Sums of squares for a spin-½ chain with XZX, ZZ and X terms

Each site n ∈ ℤ has a spin ½, with Pauli matrices Xₙ, Yₙ, Zₙ, and

H = Σₙ [−XₙZₙ₊₁Xₙ₊₂ − 0.5 (ZₙZₙ₊₁ + Xₙ)].

Bound the ground-state energy per site, e, by writing H as a constant plus squares.

Bounds are rounded outwards (lower ones down, upper ones up), but values after ≈ are rounded to the nearest. Gaps come from the printed numbers.

Term by term, e ≥ −2. Anticommuting terms do better: (−X₁Z₂X₃ − 0.5Z₁Z₂ − 0.5X₂)² = 1.5, so e ≥ −√1.5 ≥ −1.225.

A square A†A has a nonnegative mean, and a Pauli string's lies in [−1, 1]. Write ≃ for equality once summed over translates.
A = 2 + 4iZ₁Y₂ − 9Z₁Z₂ + 7iY₁X₃ + 2Z₁Z₃ has A†A = 154 − 72X₂ − 36Z₁Z₂ − 36Z₂Z₃ + 8Z₁Z₃ − 126X₁Z₂X₃ ≃ 154 − 72X₁ − 72Z₁Z₂ + 8Z₁Z₃ − 126X₁Z₂X₃.
B = 2 − Z₁Z₃ − 2X₃Z₄X₅ has B†B = 9 − 4Z₁Z₃ − 8X₃Z₄X₅ ≃ 9 − 4Z₁Z₃ − 8X₁Z₂X₃.
The summand of H is then ≃ (1/144) A†A + (1/72) B†B − 43/36 − (1/72) X₁Z₂X₃, so e ≥ −43/36 − 1/72 = −29/24 ≈ −1.2083.

Matrix-product states of bond dimension χ give e ≤ −1.148 (χ = 2), −1.1643 (χ = 4) and −1.1644 (χ = 8 to 32). From its unrounded means, the best has ⟨A†A⟩ = 3.2 and ⟨B†B⟩ = 1.39. With their weights these contribute 0.0222 + 0.0193 = 0.0415 to its excess of about 0.0439 over −29/24, and the leftover strings the rest. The best product state found has −0.9668, which puts the correlation energy at about 0.1976. Gaps to −1.1644 below are fractions of that.

A semidefinite program finds the best squares built from all strings, of limited length, in a window of sites, with leftover terms of H bounded by their size:

most factors | most sites spanned | window | strings | e ≥ | gap | time
1 | 1 | 4 | 13 | −1.666 | 254% | 0.01 s
1 | 1 | 12 | 37 | −1.656 | 249% | 0.02 s
2 | 2 | 4 | 40 | −1.215 | 26% | 0.02 s
2 | 2 | 10 | 112 | −1.177 | 6.4% | 0.3 s
2 | 3 | 6 | 100 | −1.1700 | 2.8% | 0.2 s
3 | 3 | 4 | 112 | −1.215 | 26% | 0.1 s
3 | 3 | 6 | 208 | −1.1664 | 1.0% | 2 s
2 | 3 | 10 | 184 | −1.1687 | 2.2% | 2 s

So −1.1664 ≤ e ≤ −1.1644. The lower bound comes from the row (3, 3, 6), by a separate certificate that is not printed. The row (2, 3, 6) falls from −1.1700 to −1.1723 when the squares may not use Xₙ anywhere, −1.1716 without ZₙZₙ₊₁, −1.1710 without XₙZₙ₊₁, −1.1710 without ZₙXₙ₊₁, −1.1709 without XₙYₙ₊₁, −1.1709 without XₙYₙ₊₂, −1.1709 without YₙXₙ₊₂ and −1.1708 without Zₙ. Other strings, which it uses no more than these, were not tested.

uncertified mean | best row's optimum | trial state
XₙZₙ₊₁Xₙ₊₂ | 0.829 | 0.830
ZₙZₙ₊₁ | 0.207 | 0.195
Xₙ | 0.467 | 0.474
ZₙZₙ₊₂ | 0.260 | 0.242